Raising a lower bound a few operators at a time: two C–H σ bonds and one lone pair of diazirine with its C–H4 and C–H5 bonds stretched to 1.55 Å

Diazirine (CH₂N₂, SMILES C1N=N1, with its heavy atoms numbered from the left), with its C–H4 and C–H5 bonds stretched from 1.08 to 1.55 Å. We keep 6 electrons in 7 localized RHF/def2-SVP orbitals, and freeze the other 16. Filled in the mean field: 1 = sp(N3), 2 = σ(C–H4), 3 = σ(C–H5). Empty: 4 = σ*(C–H4), 5 = σ*(C–H5), 6 = outer σ(C–N3), 7 = outer σ′(C–N3). Outer orbitals lie beyond the valence shells.

Let a_p and b_p remove an up and a down electron from orbital p, and E_pq = a_p†a_q + b_p†b_q. Then H = Σ h_pq E_pq + ½ Σ (pq|rs) (E_pq E_rs − δ_qr E_ps) is defined by these rounded integrals, with h_pq = h_qp and (pq|rs) = (qp|rs) = (rs|pq). Any others are set to zero. That can drop small repulsion integrals, apart from their mean field, which we add to h. With that and the rounding, this H is only a model of the active space. Energies are in millihartree.
h11 = −2379, h22 = −2252, h33 = −2252, h44 = −1803, h55 = −1803, h66 = −1090, h77 = −1164, h12 = −1, h13 = −1, h16 = 182, h17 = 75, h23 = −133, h24 = −270, h25 = −26, h26 = 37, h27 = −59, h34 = −26, h35 = −270, h36 = 37, h37 = −59, h45 = −16, h46 = −5, h47 = −53, h56 = −5, h57 = −53, h67 = 96
(11|11) = 774, (11|22) = 226, (11|33) = 226, (11|44) = 236, (11|55) = 236, (11|66) = 552, (11|77) = 283, (22|22) = 572, (22|33) = 331, (22|44) = 543, (22|55) = 337, (22|66) = 241, (22|77) = 368, (33|33) = 572, (33|44) = 337, (33|55) = 543, (33|66) = 241, (33|77) = 368, (44|44) = 558, (44|55) = 345, (44|66) = 244, (44|77) = 357, (55|55) = 558, (55|66) = 244, (55|77) = 357, (66|66) = 444, (66|77) = 279, (77|77) = 363
(16|16) = 114, (17|17) = 24, (23|23) = 15, (24|24) = 156, (25|25) = 20, (27|27) = 31, (34|34) = 20, (35|35) = 156, (37|37) = 31, (45|45) = 21, (47|47) = 27, (57|57) = 27, (67|67) = 88
(11|16) = −182, (11|17) = −75, (11|24) = 38, (11|35) = 38, (11|45) = −26, (11|67) = 162, (22|23) = 21, (22|24) = 21, (22|25) = −24, (22|26) = −37, (22|27) = 59, (22|34) = 38, (22|35) = 86, (22|47) = 24, (22|57) = 20, (22|67) = −75, (33|23) = 21, (33|24) = 86, (33|25) = 38, (33|34) = −24, (33|35) = 21, (33|36) = −37, (33|37) = 59, (33|47) = 20, (33|57) = 24, (33|67) = −75, (44|23) = 15, (44|25) = −24, (44|26) = −39, (44|27) = 66, (44|34) = 32, (44|35) = 94, (44|37) = 19, (44|47) = 18, (44|57) = 24, (44|67) = −66, (55|23) = 15, (55|24) = 94, (55|25) = 32, (55|27) = 19, (55|34) = −24, (55|36) = −39, (55|37) = 66, (55|47) = 24, (55|57) = 18, (55|67) = −66, (66|16) = −103, (66|17) = −42, (66|24) = 33, (66|35) = 33, (66|45) = −15, (66|67) = 101, (77|16) = −28, (77|23) = 27, (77|24) = 51, (77|35) = 51, (77|47) = 22, (77|57) = 22, (77|67) = −46
(16|17) = 51, (16|67) = −44, (17|67) = −17, (23|24) = 25, (23|35) = 25, (24|27) = 15, (24|35) = 41, (24|37) = 24, (24|45) = −22, (24|46) = −27, (24|47) = 53, (24|57) = 19, (26|27) = −15, (27|35) = 24, (35|37) = 15, (35|45) = −22, (35|47) = 19, (35|56) = −27, (35|57) = 53, (36|37) = −15

E₀ is the lowest energy of this finite-basis H for 6 electrons with total spin 0. ⟨H⟩ is linear in the moments γ_pq = ⟨E_pq⟩ and Γ(pq|rs) = ⟨E_pq E_rs⟩ − δ_qr γ_ps, the spin-free one- and two-electron reduced density matrices (RDMs). As H is real, we can take the state to be real, with γ_pq = γ_qp and Γ(pq|rs) = Γ(rs|pq) = Γ(qp|sr). Minimizing ⟨H⟩ over all values of the moments that meet a chosen set of necessary conditions is a semidefinite program, and gives a lower bound (the variational 2-RDM method, or bootstrap).

Our operators are the excitations E_pq, the triplet excitations M_pq = √6 b_p†a_q, the singlet pairs S_pq = b_q a_p + b_p a_q, the triplet pairs T_pq = √6 a_q a_p, the hole pairs S† and T†, and c_p = √2 a_p and c†. The square roots only clear fractions. Averaging a state over all directions of its spin leaves γ and Γ unchanged, so we always do so, for trial states too. Then γ and Γ determine the averages of our operators' products. Normal ordering gives
⟨E_pq†E_rs⟩ = δ_pr γ_qs + Γ(qp|rs)
⟨M_pq†M_rs⟩ = 3δ_pr γ_qs − Γ(qp|rs) − 2Γ(qs|rp)
⟨S_pq†S_rs⟩ = Γ(pr|qs) + Γ(ps|qr)
⟨T_pq†T_rs⟩ = Γ(pr|qs) − Γ(ps|qr)

The N-representability conditions that we impose are:
- Sum rules, two for the number of electrons and one for the total spin: Σ γ_pp = 6, Σ_r Γ(pq|rr) = 5γ_pq and Σ_r Γ(pr|rq) = −γ_pq.
- Box bounds: 0 ≤ γ_pp ≤ 2, 0 ≤ Γ(pp|qq) ≤ 4, and any other γ is within ±1 and Γ within ±2.
- ⟨A†A⟩ ≥ 0 for each single operator A above.
- The square O†O has ⟨O†O⟩ ≥ 0 for every real combination O of the operators in a chosen basis, so that their moment matrix ⟨A†B⟩ is positive semidefinite. It has a block for each type of operator, and the constant 1 counts as type E. Complete blocks give the P (S, T), Q (S†, T†) and G (E, M) conditions.

This H is small enough to diagonalize, so we do that first. To make a trial state, we take the main kets of the exact lowest state, and optimize and round their amplitudes. This trial state, which we don't normalize, gives an upper bound. In its kets, pq creates the singlet pair a_p†b_q† + a_q†b_p†, and pp creates a_p†b_p†.
ψ = 500|11 22 33⟩ − 81|11 22 55⟩ − 81|11 33 44⟩ − 24|22 33 66⟩ + 14|11 44 55⟩ − 11|11 24 35⟩ − 11|22 33 67⟩ − 6|11 22 77⟩ − 6|11 23 44⟩ − 6|11 23 55⟩ − 6|11 33 77⟩ − 5|11 22 34⟩ − 5|11 22 44⟩ − 5|11 22 45⟩ − 5|11 24 37⟩ − 5|11 25 33⟩ − 5|11 27 35⟩ − 5|11 33 45⟩ − 5|11 33 55⟩ − 5|22 33 77⟩ + 4|22 55 66⟩ + 4|33 44 66⟩ + 3|11 22 37⟩ − 3|11 22 57⟩ + 3|11 22 67⟩ + 3|11 25 44⟩ + 3|11 27 33⟩ − 3|11 33 47⟩ + 3|11 33 67⟩ + 3|11 34 55⟩ + 2|22 55 67⟩ + 2|33 44 67⟩
Its energy is U ≈ −8811.621, and its correlation energy, counted from its first ket, is 66. The orbitals hold 1.99, 1.94, 1.94, 0.05, 0.05, 0.01 and 0.00 electrons, each rounded separately. By the gap we mean U minus the lower bound, and by a gain or loss a rise or fall of the lower bound. We also solve with complete blocks beforehand, and use that bound and E₀ to judge our progress and decide when to stop.

We start from 67 operators, and add 18 by a quick search that, after each solve, takes the candidate with the highest estimated gain per operator. That gives this basis:
Complete blocks: c, c†
Block E: 1, E11, E16, E22, E23, E24, E26, E27, E33, E35, E37, E42, E44, E45, E47, E53, E55, E57, E61, E63, E66, E67, E77
Block M: M11, M16, M17, M22, M24, M25, M26, M32, M33, M34, M35, M36, M42, M44, M53, M55, M61, M66, M76, M77
Block S: S11, S16, S22, S24, S26, S33, S35, S36, S44, S55, S66, S77
Block S†: S11†, S16†, S22†, S24†, S33†, S35†, S44†, S55†, S66†, S77†
Block T: T16, T24, T35
Block T†: T16†, T24†, T35†
The bound is then −9100.6.

At each step we look for single operators or small groups that would rule out the current minimizer, and shortlist them, mainly by cheap estimates that use ψ. We try each candidate by solving again, and keep the one that raises the bound most per operator. Those that we show or work through are picked afterwards: the winner, and a sample that favours large gains and violations. Choices are made before rounding, and ties or very near ties are broken arbitrarily. Gains, losses and computed bounds follow from the rounded gaps, so a very small gain or loss shows as zero. Moments, matrix entries, weights and other diagnostics are each rounded from unrounded values, so they can disagree in the last digits, or show as zero when small. Numbers are computed in floating point unless they are called proved. Proved bounds are rounded outwards, and the windows between them come from the printed numbers, as do percentages. By the minimizer we mean the optimal moments, taken near their analytic centre if they aren't unique.

In tables, O combines the new operators, and perhaps some already in the basis, so that its square has a negative average at the minimizer.

Steps 1 to 9, showing only what we keep:
step | gap | add | O | ⟨O†O⟩ | in ψ | gain
1 | 289.0 | S67 | S67 − 0.7 S22 | −4.2 | 1.9 | 83.4
2 | 205.6 | M54 | M54 + 0.9 M24 | −5.3 | 0.28 | 74.0
3 | 131.6 | E74 | E24 + E74 | −1.0 | 0.11 | 30.1
4 | 101.5 | E75 | E35 + 0.9 E75 | −0.77 | 0.10 | 24.3
5 | 77.2 | M23 | M23 − 0.9 M24 | −1.8 | 0.28 | 28.3
6 | 48.9 | E36 | E36 + 0.6 E24 − 0.6 E55 | −0.64 | 0.059 | 10.3
7 | 38.6 | M45 | M44 − 0.7 M45 | −0.34 | 0.074 | 7.5
8 | 31.1 | E72 | E35 + 0.4 E75 + 0.2 E53 + 0.1 E72 | −0.017 | 0.028 | 3.2
9 | 27.87 | E73 | E24 + 0.5 E74 + 0.2 E42 + 0.1 E73 | −0.021 | 0.032 | 3.20

The dual solution is a certificate: it writes ⟨H⟩ as the bound plus nonnegative terms, such as weighted squares. A term's slack is its value in ψ, so the slacks add up to the gap and show where the bound, or ψ, falls short. In a tight certificate, an operator's square can therefore have a large weight only if the operator nearly annihilates ψ. A certificate's split into squares isn't unique, so squares that we quote in different places can come from different splits. If a square averages to −v at the minimizer, forcing it up to zero should raise the bound by about kv²/2, where k is its stiffness. A new operator often gains more than that, since it allows other squares too. One extra solve gives the stiffness of every square: 1/k = gᵀ(∇²Φ)⁻¹g, where g is the gradient of that average with respect to the independent moments, and Φ = −μ Σ log det is the interior-point solver's barrier, summed over the blocks and scalar inequalities, at the central path's point with μ = gap/200.

Step 10. The gap is 24.67. We try 29 candidates, and show 11.
Terms with most slack, taking at most one from each block: the square of E24 + 0.96 E35 + 0.4 E27 − 0.61 + … with weight 109 has 5; the square of M35 + 0.9 M24 − 0.66 M77 − 0.63 M32 + … with weight 23 has 3.2.
(a) The minimizer has Γ(23|27) = −0.05 (0.00 in ψ; coefficient 0 in ⟨H⟩) and Γ(23|35) = 0.13 (0.02 in ψ; coefficient 50 in ⟨H⟩, counting every term with this moment). For A = E27, B = E32 and C = E35,
⟨A†A⟩ = γ77 + Γ(27|72) = 0.010
⟨A†B⟩ = Γ(23|27) = −0.051, ⟨B†B⟩ = γ22 + Γ(23|32) = 0.10
⟨A†C⟩ = Γ(27|53) = 0.021, ⟨B†C⟩ = γ25 + Γ(23|35) = 0.03, ⟨C†C⟩ = γ55 + Γ(35|53) = 0.10
So O = A + 0.5B − 0.3C has ⟨O†O⟩ = −0.029, against 0.016 in ψ.
Adding E32 would give the enlarged matrix the lowest eigenvalue −0.052, whose eigenvector's square has stiffness 30, which suggests a gain of 0.04. It gains 3.21.
(b) The minimizer has γ14 = 0.050 (0.00 in ψ; coefficient 0 in ⟨H⟩), Γ(11|44) = 0.191 (0.11 in ψ), γ11 = 1.986, γ44 = 0.105, Γ(11|11) = 1.982, Γ(11|14) = 0.022 and Γ(14|41) = −0.09. For O = M11 − 0.9 M14,
⟨O†O⟩ = [3γ11 − 3Γ(11|11)] + 0.81[3γ44 − 2Γ(11|44) − Γ(14|41)] − 1.8[3γ14 − 3Γ(11|14)] = 0.012 + 0.019 − 0.151 = −0.120, against less than 0.001 in ψ.
Adding M14 would give eigenvalue −0.11 and stiffness 0.0084, so we expect less than 0.01. It gains 0.00. The new minimizer satisfies this square mainly by moving Γ(11|14) from 0.022 to 0.052.
(c) The minimizer has Γ(34|66) = −0.14 (0.00 in ψ; coefficient 0 in ⟨H⟩), γ66 = 0.01, Γ(34|43) = −0.09 and Γ(66|66) = 0.01. For O = E34 + E66,
⟨O†O⟩ = [γ44 + Γ(34|43)] + [γ66 + Γ(66|66)] + 2Γ(34|66) = 0.02 + 0.02 − 0.28 = −0.24, against 0.014 in ψ.
Adding E34 would give eigenvalue −0.19 and stiffness 0.10, so we expect less than 0.01. It gains 1.20.
Gains from other candidates: E25 → 2.71; M15 → 0.00; M46 → 0.05; M52 → 1.19; S67† → 1.32; T25 and T34 → 1.52; T25† → 0.04; T45† → 0.07.
We keep E32, which moves an electron from σ(C–H4) to σ(C–H5). Since E32 puts an electron into the nearly full σ(C–H5), it nearly annihilates ψ, and its square averages to only 0.053 there. The new certificate has E32 in the square of E44 + 0.99 E22 − 0.87 E33 − 0.84 E35 + 0.63 E32 + …, with weight 32, and its cross terms with E32 supply −34 of the coefficient −52 of γ25 in ⟨H⟩.

Step 11. The gap is 21.46. We try 31 candidates, and show 12.
(a) The minimizer has Γ(25|66) = −0.130 (0.00 in ψ; coefficient 0 in ⟨H⟩), γ66 = 0.011, Γ(22|66) = 0.01, Γ(26|62) = 0.00, Γ(26|65) = 0.06, Γ(55|66) = 0.01 and Γ(56|65) = −0.01. For O = M26 − M56,
⟨O†O⟩ = [3γ66 − 2Γ(22|66) − Γ(26|62)] + [3γ66 − 2Γ(55|66) − Γ(56|65)] + 2[2Γ(25|66) + Γ(26|65)] = 0.01 + 0.02 − 0.40 = −0.37, against 0.017 in ψ.
Adding M56 would give eigenvalue −0.19 and stiffness 0.043, so we expect less than 0.01. It gains 0.00. The new minimizer satisfies this square mainly by moving Γ(25|66) from −0.13 to 0.00.
(b) The minimizer has Γ(36|45) = −0.063 (0.00 in ψ; coefficient 0 in ⟨H⟩), γ44 = 0.09, Γ(36|63) = −0.008 and Γ(45|54) = 0.01. For O = E36 + 0.5 E54,
⟨O†O⟩ = [γ66 + Γ(36|63)] + 0.25[γ44 + Γ(45|54)] + Γ(36|45) = 0.003 + 0.025 − 0.063 = −0.035, against 0.013 in ψ.
Adding E54 would give eigenvalue −0.068 and stiffness 11, so we expect 0.03. It gains 3.18.
Gains from other candidates: E25 → 1.67; M14 → 0.00; M46 → 0.01; S46 → 0.36; S36† → 0.07; S67† → 1.40; T26 and T56 → 0.05; T34 → 0.42; T13† and T14† → 0.00; T23† and T45† → 0.98.
We keep E54, which moves an electron from σ*(C–H4) to σ*(C–H5). Since E54 takes an electron from the nearly empty σ*(C–H4), it nearly annihilates ψ, and its square averages to only 0.053 there. The new certificate has E54 in the square of E33 + 0.99 E55 + 0.57 E11 − 0.54 E54 − 1.55 + …, with weight 40, and its cross terms with E54 supply −25 of the coefficient −52 of Γ(11|45) in ⟨H⟩.

Step 12. The gap is 18.28. We try 30 candidates, and show 10.
Terms with most slack: the square of E24 + 0.99 E35 + 0.36 E37 − 0.48 + … with weight 121 has 3.2; the square of M24 + 0.87 M35 − 0.37 M23 − 0.32 M32 + … with weight 29 has 1.6; the square of S67 + 0.41 S66 − 0.14 S16 − 0.1 S55 + … with weight 297 has 1.4.
The off-diagonal moments that lower the minimizer's energy most, relative to ψ, are Γ(25|33) = −0.25 (−0.04 in ψ; coefficient 76 in ⟨H⟩), Γ(22|34) = −0.24 (−0.04 in ψ; coefficient 76 in ⟨H⟩), Γ(24|24) = −0.36 (−0.31 in ψ; coefficient 156 in ⟨H⟩) and Γ(35|35) = −0.36 (−0.31 in ψ; coefficient 156 in ⟨H⟩).
The minimizer has Γ(14|77) = 0.029 (0.000 in ψ; coefficient 0 in ⟨H⟩) and Γ(44|47) = 0.012 (0.002 in ψ; coefficient 36 in ⟨H⟩). For A = M47, B = M17 and C = M44,
⟨A†A⟩ = 3γ77 − 2Γ(44|77) − Γ(47|74) = 0.01
⟨A†B⟩ = −2Γ(14|77) − Γ(17|74) = −0.045, ⟨B†B⟩ = 3γ77 − 2Γ(11|77) − Γ(17|71) = 0.02
⟨A†C⟩ = 3γ47 − 3Γ(44|47) = −0.05, ⟨B†C⟩ = −2Γ(14|47) − Γ(17|44) = 0.00, ⟨C†C⟩ = 3γ44 − 3Γ(44|44) = 0.04
So O = A + 0.7B + 0.5C has ⟨O†O⟩ = −0.083, against 0.015 in ψ.
Adding M47 would give eigenvalue −0.073 and stiffness 0.021, so we expect less than 0.01. It gains 0.12.
Other candidates:
add | lowest eigenvector of the enlarged matrix | eigenvalue −v | eigenvector's square in ψ | k | kv²/2 | gain
E25 | 0.7 E25 + 0.5 E66 − 0.3 E11 + 0.2 E33 + … | −0.15 | 0.018 | 0.076 | <0.01 | 0.54
E62 | 0.5 E27 − 0.4 E66 − 0.3 E35 − 0.04 E62 + … | −0.0033 | 0.0076 | 23000 | 0.13 | 0.40
E76 | 0.6 E76 − 0.4 E24 − 0.3 E35 + 0.3 E66 + … | −0.0067 | 0.010 | 530 | 0.01 | 0.52
M12, M15 | 0.7 M15 + 0.6 M12 − 0.3 M11 + 0.1 M55 + … | −0.19 | 0.010 | 0.009 | <0.01 | 0.00
M46 | 0.7 M46 − 0.6 M36 + 0.2 M16 − 0.09 M55 + … | −0.16 | 0.012 | 0.031 | <0.01 | 0.05
M52 | 0.6 M55 − 0.6 M22 − 0.4 M25 + 0.09 M52 + … | −0.043 | 0.045 | 31 | 0.03 | 0.37
M56 | 0.7 M56 − 0.7 M26 + 0.2 M16 − 0.09 M45 + … | −0.16 | 0.011 | 0.033 | <0.01 | 0.01
S67† | 0.8 S11† − 0.4 S22† − 0.3 S33† + 0.09 S67† + … | −0.017 | 0.0092 | 5700 | 0.82 | 1.32
T45 | 0.9 T45 + 0.4 T24 − 0.3 T35 | −0.020 | 0.0070 | 330 | 0.07 | 0.09
We keep S67†, which puts a singlet pair into outer σ(C–N3) and outer σ′(C–N3).

Step 13. The gap is 16.96. We try 37 candidates, and show 5.
Gains from some candidates: E25 → 0.49; M52 → 0.37; M56 → 0.01; S23 → 0.25; T23† → 0.01.
A larger group can help where its members can't. So when progress is slow, we may also add many of a block's operators at once, and repeatedly drop those that the certificate needs least. Of the groups along the way that are small enough for one step (never over 14) and keep over 15% of the gain that the pruning starts with, we take the one that gains most per operator. Blocks that are hardly violated or lack fewer than four operators are left out. A dash means that the operators added gain too little to be worth pruning, or that pruning left no such group.
block | lowest eigenvalue if complete | missing operators | gain from all | group left by pruning | its gain | per operator
E | −0.22 | 20 | 7.48 | E25, E43 | 2.51 | 1.26
M | −0.25 | 26 | 7.29 | M27, M37, M43, M46, M47, M52, M57, M67, M74 | 4.45 | 0.49
S | −0.070 | 15 | 4.54 | S17, S25 | 0.77 | 0.39
S† | −0.074 | 17 | 1.83 | S14†, S15†, S17†, S23†, S25†, S34†, S45† | 1.69 | 0.24
T | −0.19 | 18 | 3.16 | T17, T23, T45 | 0.93 | 0.31
T† | −0.20 | 18 | 1.28 | T23†, T25†, T34†, T45† | 0.98 | 0.25
We keep E25 and E43.

Step 14. The gap is 14.45. We try 29 candidates, and show 7.
Slack in each block or other part of the certificate, leaving out any that rounds to zero: single operators 0.2, E 8.4, M 2.9, S 2.3, S† 0.6, c† 0.1.
The minimizer has Γ(34|73) = −0.89 (0.00 in ψ; coefficient 0 in ⟨H⟩), Γ(33|44) = 0.13, Γ(33|47) = −0.01, Γ(33|77) = 0.00, Γ(34|43) = −0.07 and Γ(37|73) = 0.00. For O = S34 + S37,
⟨O†O⟩ = [Γ(33|44) + Γ(34|43)] + [Γ(33|77) + Γ(37|73)] + 2[Γ(33|47) + Γ(34|73)] = 0.06 + 0.00 − 1.80 = −1.74, against 0.06 in ψ.
Adding S34 and S37 would give eigenvalue −1.2 and stiffness 0.30, so we expect 0.22. They gain 0.48, and separately they gain 0.16 and 0.15.
Other candidates:
add | eigenvector | −v | in ψ | k | kv²/2 | gain
E34 | 0.7 E34 + 0.5 E37 − 0.4 E27 − 0.4 E36 + … | −1.3 | <0.01 | 0.33 | 0.28 | 1.17
M47 | 0.7 M47 − 0.5 M33 + 0.4 M32 + 0.2 M66 + … | −2.6 | 0.02 | 0.052 | 0.18 | 0.41
M74 | 0.7 M74 − 0.5 M33 + 0.4 M23 + 0.2 M66 + … | −2.5 | 0.11 | 0.048 | 0.15 | 0.36
S34 | 0.7 S36 − 0.7 S34 + 0.04 S35 + 0.03 S55 + … | −0.32 | 0.026 | 1.8 | 0.09 | 0.16
S37† | 0.7 S24† − 0.7 S37† − 0.03 S44† + … | −0.68 | 0.034 | 0.30 | 0.07 | 0.03
T34, T36, T37 | 0.6 T34 − 0.6 T37 + 0.5 T36 − 0.3 T24 + … | −1.4 | 0.05 | 0.28 | 0.27 | 0.51
We keep E34, which moves an electron from σ*(C–H4) to σ(C–H5). The new certificate has E34 in the square of E22 + 0.98 E44 − 0.9 E33 + 0.58 E34 + …, with weight 33, and its cross terms with E34 supply 38 of the coefficient 76 of Γ(22|34) in ⟨H⟩.

Step 15. The gap is 13.28. We try 28 candidates, and show 10.
Terms with most slack: the square of E35 + 0.94 E24 + 0.37 E37 − 0.52 + … with weight 135 has 2.6; the square of S67 − 0.41 S77 − 0.3 S55 − 0.16 S44 + … with weight 118 has 1.1; the square of M24 + 0.64 M76 + 0.57 M35 − 0.38 M23 + … with weight 14 has 0.6.
Off the diagonal, the energy is lowered most by Γ(25|33) = −0.17 (−0.04 in ψ; coefficient 76 in ⟨H⟩), Γ(24|24) = −0.339 (−0.315 in ψ; coefficient 156 in ⟨H⟩) and Γ(35|35) = −0.337 (−0.315 in ψ; coefficient 156 in ⟨H⟩).
The minimizer has γ12 = 0.021 (0.000 in ψ; coefficient −2 in ⟨H⟩) and γ22 = 1.925 (1.944 in ψ). For A = M11 and B = M12,
⟨A†A⟩ = 3γ11 − 3Γ(11|11) = 0.006
⟨A†B⟩ = 3γ12 − 3Γ(11|12) = 0.031, ⟨B†B⟩ = 3γ22 − 2Γ(11|22) − Γ(12|21) = 0.012
So O = A − 0.9B has ⟨O†O⟩ = −0.040, against 0.016 in ψ.
Adding M12 would give eigenvalue −0.045 and stiffness 0.0046, so we expect less than 0.01. It gains 0.07. The new minimizer satisfies this square mainly by moving Γ(11|12) from 0.010 to 0.020.
Other candidates:
add | eigenvector | −v | in ψ | k | kv²/2 | gain
E52 | 0.5 E25 − 0.5 E34 − 0.3 E22 + 0.09 E52 + … | −0.014 | 0.014 | 1200 | 0.12 | 1.04
E62 | 0.6 E27 − 0.4 E66 − 0.4 E24 − 0.04 E62 + … | −0.0038 | 0.0071 | 18000 | 0.13 | 0.43
M14 | 0.6 M14 + 0.4 M24 + 0.4 M34 − 0.3 M16 + … | −0.042 | 0.011 | 0.0073 | <0.01 | 0.00
M15 | 0.7 M15 − 0.5 M11 + 0.4 M55 + 0.3 M35 + … | −0.065 | 0.0023 | 0.0046 | <0.01 | 0.00
M27 | 0.7 M27 + 0.4 M35 + 0.4 M17 − 0.3 M44 + … | −0.064 | 0.0059 | 0.032 | <0.01 | 0.75
M67 | 0.6 M67 + 0.4 M76 + 0.3 M26 + 0.2 M17 + … | −0.015 | 0.011 | 830 | 0.09 | 0.45
S23 | 0.6 S35 − 0.5 S55 + 0.4 S24 + 0.07 S23 + … | −0.0082 | 0.0070 | 480 | 0.02 | 0.25
S45† | 0.7 S22† − 0.5 S24† + 0.4 S33† + 0.07 S45† + … | −0.0075 | 0.012 | 310 | 0.01 | 0.06
T17 | 0.9 T16 + 0.4 T17 | −0.0032 | 0.00056 | 13000 | 0.07 | 0.25
We keep E52, which moves an electron from σ(C–H4) to σ*(C–H5).

Step 16. The gap is 12.24. We try 29 candidates.
As a check, we then solve for each operator not yet in block M, with these gains: M12 → 0.05; M13 → 0.04; M14 → 0.00; M15 → 0.00; M21 → 0.00; M27 → 1.01; M31 → 0.00; M37 → 1.00; M41 → 0.00; M43 → 0.06; M46 → 0.13; M47 → 0.62; M51 → 0.00; M52 → 0.05; M56 → 0.07; M57 → 0.57; M62 → 0.17; M63 → 0.03; M64 → 0.05; M65 → 0.09; M67 → 0.49; M71 → 0.13; M72 → 0.33; M73 → 0.26; M74 → 0.34; M75 → 0.34.
And for each not yet in block S†: S12† → 0.00; S13† → 0.00; S14† → 0.00; S15† → 0.00; S17† → 0.43; S23† → 0.21; S25† → 0.02; S26† → 0.04; S27† → 0.03; S34† → 0.00; S36† → 0.06; S37† → 0.03; S45† → 0.00; S46† → 0.00; S47† → 0.02; S56† → 0.00; S57† → 0.04.
The best of these is also the best of our candidates. We keep M27, which moves an electron from outer σ′(C–N3) to σ(C–H4) and flips its spin.

Step 17. The gap is 11.23. We try 29 candidates, and show 8.
(a) The minimizer has Γ(11|17) = 0.016 (0.000 in ψ; coefficient −150 in ⟨H⟩) and Γ(13|77) = 0.020 (0.000 in ψ; coefficient 0 in ⟨H⟩). For A = M37, B = M11 and C = M17,
⟨A†A⟩ = 3γ77 − 2Γ(33|77) − Γ(37|73) = 0.017
⟨A†B⟩ = −Γ(11|37) − 2Γ(13|71) = −0.028, ⟨B†B⟩ = 3γ11 − 3Γ(11|11) = 0.00
⟨A†C⟩ = −2Γ(13|77) − Γ(17|73) = −0.029, ⟨B†C⟩ = 3γ17 − 3Γ(11|17) = −0.006, ⟨C†C⟩ = 3γ77 − 2Γ(11|77) − Γ(17|71) = 0.01
So O = A + 0.9B + 0.8C has ⟨O†O⟩ = −0.082, against 0.0041 in ψ.
Adding M37 would give eigenvalue −0.064 and stiffness 0.024, so we expect less than 0.01. It gains 0.80.
(b) The minimizer has Γ(44|47) = 0.012 (0.002 in ψ; coefficient 36 in ⟨H⟩) and Γ(44|77) = 0.010 (0.001 in ψ). For A = M47 and B = M44,
⟨A†A⟩ = 3γ77 − 2Γ(44|77) − Γ(47|74) = 0.006
⟨A†B⟩ = 3γ47 − 3Γ(44|47) = −0.036, ⟨B†B⟩ = 3γ44 − 3Γ(44|44) = 0.021
So O = A + 0.8B has ⟨O†O⟩ = −0.038, against 0.018 in ψ.
Adding M47 would give eigenvalue −0.057 and stiffness 0.075, so we expect less than 0.01. It gains 0.70.
(c) The minimizer has Γ(11|67) = −0.005 (−0.001 in ψ; coefficient 324 in ⟨H⟩). For A = T16 and B = T17,
⟨A†A⟩ = Γ(11|66) − Γ(16|61) = 0
⟨A†B⟩ = Γ(11|67) − Γ(16|71) = −0.0069, ⟨B†B⟩ = Γ(11|77) − Γ(17|71) = 0.013
So O = A + 0.4B has ⟨O†O⟩ = −0.0034, against 0.00057 in ψ.
Adding T17 would give eigenvalue −0.0031 and stiffness 14000, so we expect 0.07. It gains 0.25.
Gains from other candidates: E62 → 0.38; M73 → 0.21; S23 → 0.13; S36† → 0.05; T26 → 0.04.
We keep M37, which moves an electron from outer σ′(C–N3) to σ(C–H5) and flips its spin.

Step 18. The gap is 10.43. We try 29 candidates, and show 8.
Slack by part: single operators 0.3, E 6.1, M 1.4, S 2.1, S† 0.5.
add | eigenvector | −v | in ψ | k | kv²/2 | gain
E62 | 0.6 E27 − 0.4 E24 − 0.3 E66 − 0.05 E62 + … | −0.0044 | 0.0080 | 8400 | 0.08 | 0.37
E76 | 0.6 E76 − 0.4 E24 − 0.3 E35 + 0.2 E11 + … | −0.0070 | 0.0054 | 430 | 0.01 | 0.52
M13 | 0.7 M13 + 0.5 M33 − 0.3 M77 − 0.3 M11 + … | −0.047 | 0.017 | 0.0044 | <0.01 | 0.00
M47 | 0.7 M47 + 0.4 M44 − 0.4 M11 − 0.3 M66 + … | −0.070 | 0.010 | 0.12 | <0.01 | 0.58
M57 | 0.7 M57 + 0.4 M55 − 0.4 M11 − 0.3 M66 + … | −0.067 | 0.010 | 0.12 | <0.01 | 0.53
S23 | 0.5 S77 − 0.5 S36 − 0.5 S24 − 0.04 S23 + … | −0.0033 | 0.0044 | 3300 | 0.02 | 0.10
T17 | 0.9 T16 + 0.4 T17 | −0.0032 | 0.00057 | 15000 | 0.08 | 0.25
T27 | 0.7 T27 + 0.7 T24 − 0.05 T35 + … | −0.028 | 0.0035 | 12 | <0.01 | 0.19
We keep M47, which moves an electron from outer σ′(C–N3) to σ*(C–H4) and flips its spin. The new certificate has M47 in the square of M47 + 0.67 M22 + 0.52 M77 − 0.23 M25 + …, with weight 20, and its cross terms with M47 supply 18 of the coefficient 38 of Γ(24|75) in ⟨H⟩.

Steps 19 and 20, showing only what we keep:
step | gap | add | O | ⟨O†O⟩ | in ψ | gain
19 | 9.85 | E76 | E67 + 0.8 E76 + 0.7 E11 − 0.6 E33 − 0.5 E55 − 0.1 E22 | −0.0032 | 0.0063 | 0.45
20 | 9.40 | M57 | M57 − 0.7 M11 + 0.7 M55 | −0.10 | 0.016 | 0.42

With 21 operators added, the bound is −8820.60 and the gap is 8.98. We stop here to keep the program small.

To judge what completing one block would gain, we can add up kv²/2 over the negative eigenvectors that it would have at the last minimizer:
block | lowest eigenvalue | Σ kv²/2 | gain
E | −0.030 | <0.01 | 1.92
M | −0.082 | <0.01 | 3.78
S | −0.028 | <0.01 | 2.68
S† | −0.031 | <0.01 | 0.67
T | −0.041 | <0.01 | 1.54
T† | −0.040 | <0.01 | 0.16
Completing every block, which gives all of P, Q and G, would leave a gap of 3.51. Adding the T1 and T2 conditions as well, ⟨O†O + OO†⟩ ≥ 0 for every cubic O, would leave 0.492.

To see which of the first 18 choices still matter, we take each out of the final basis in turn:
operators | gain when added | loss if removed now
S67 | 83.4 | 5.61
M54 | 74.0 | 0.28
E74 | 30.1 | 0.77
E75 | 24.3 | 0.73
M23 | 28.3 | 0.17
E36 | 10.3 | 9.57
M45 | 7.5 | 0.26
E72 | 3.2 | 1.92
E73 | 3.20 | 1.87
E32 | 3.21 | 2.12
E54 | 3.18 | 1.02
S67† | 1.32 | 1.35
E25, E43 | 2.51 | 2.76
E34 | 1.17 | 1.80
E52 | 1.04 | 1.58
M27 | 1.01 | 0.71
M37 | 0.80 | 0.67
M47 | 0.58 | 0.48

Call an orbital full if it holds over 1.5 electrons in ψ, empty if under 0.5, and otherwise half-full. This is what the bound loses when a whole class of operators is taken out of the basis, leaving aside the constant and any linear operators:
block | takes electrons from | puts them into | operators | loss
E | full | full | 5 | 333
E | empty | full | 9 | 561
E | full | empty | 8 | 364
E | empty | empty | 12 | 998
M | full | full | 5 | 325
M | empty | full | 10 | 549
M | full | empty | 3 | 3.12
M | empty | empty | 9 | 293
S | full, full | – | 3 | 5.37
S | empty, full | – | 5 | 216.4
S | empty, empty | – | 5 | 224.5
S† | – | full, full | 3 | 3.30
S† | – | empty, full | 3 | 0.74
S† | – | empty, empty | 5 | 2.89
T | empty, full | – | 3 | 0.00
T† | – | empty, full | 3 | 0.00

A cheaper search takes the candidate with the highest score per operator at each step, without trying the others. Let −v be the lowest eigenvalue that the candidate's block would have at the minimizer, and s the average in ψ of that eigenvector's square. To offset the factors √6, we divide the violations in blocks M, T and T† by 3 before comparing them. From the same start, each score picks up to 14 operators, and stops sooner if it finds no candidate that fits. These are its picks, and the gap after each:
By the violation v: S67† → 219.6; E25 → 174.0; S67 → 158.7; S34 → 130.6; S47 → 106.3; M37 → 80.8; M45 → 56.7; E36 → 42.9; S57 → 42.0; E34 → 34.5; E54 → 30.2; S25 → 26.91; S23† → 23.95; E32 → 21.97.
By the relative violation v/(v + s): T46 → 289.0; T56 → 285.5; T45 → 225.3; T47 → 206.2; T57 → 190.2; T67 → 190.1; S45 → 175.4; T36 → 174.4; T23† → 166.9; S56 → 162.6; T17 → 162.5; S47 → 153.5; M14 → 153.5; T37 → 152.4.
By their product v²/(v + s): S67† → 219.6; E25 → 174.0; S67 → 158.7; S34 → 130.6; S47 → 106.3; M37 → 80.8; M45 → 56.7; E36 → 42.9; S57 → 42.0; E34 → 34.5; E54 → 30.2; S25 → 26.91; S23† → 23.95; M27 → 22.54.
The search above, which also added many operators at once and pruned them, left 14.45 after 14 operators.

The sum-of-squares certificate for the conditions that we chose, rounded to rational numbers and verified in exact arithmetic, proves E₀ ≥ −8820.61. These are some of its main squares:
weight | operator | slack
248 | E35 + 0.25 E57 + 0.18 E53 + 0.17 E24 + … | 0.7
239 | E24 + 0.26 E47 + 0.17 E42 + 0.16 + … | 0.6
128 | E33 + 0.95 E55 − 0.46 E67 − 1.79 + … | 0.6
43 | S44 − 0.32 S26 + 0.16 S22 + 0.08 S16 + … | 0.2
40 | S55 − 0.35 S36 + 0.16 S33 + 0.09 S24 + … | 0.2
31 | M35 + 0.29 M27 + 0.22 M25 − 0.16 M53 + … | 0.1
To see why E35 and E53 go together, note that E35|11 22 55⟩ = E53|11 22 33⟩. These kets have amplitudes −81 and 500 in ψ, so they cancel in E35 + 0.16 E53. Its square averages to 0.0053 in ψ, against 0.056 for E35 alone.
Note that E24|11 33 44⟩ = E42|11 22 33⟩. These kets have amplitudes −81 and 500 in ψ, so they cancel in E24 + 0.16 E42. Its square averages to 0.0053 in ψ, against 0.056 for E24 alone.
The sum E33 + E55 counts the electrons in σ(C–H5) and σ*(C–H5) together, and that number fluctuates much less than its parts: its variance is 0.0035 in ψ, against 0.10 for E33 alone.

With the trial state, we have proved −8820.61 ≤ E₀ ≤ −8811.62, a window of 8.99, or 14% of ψ's correlation energy. Our earlier diagonalization gave E₀ ≈ −8812.08, so the lower bound is off by 8.53 and the upper by 0.46.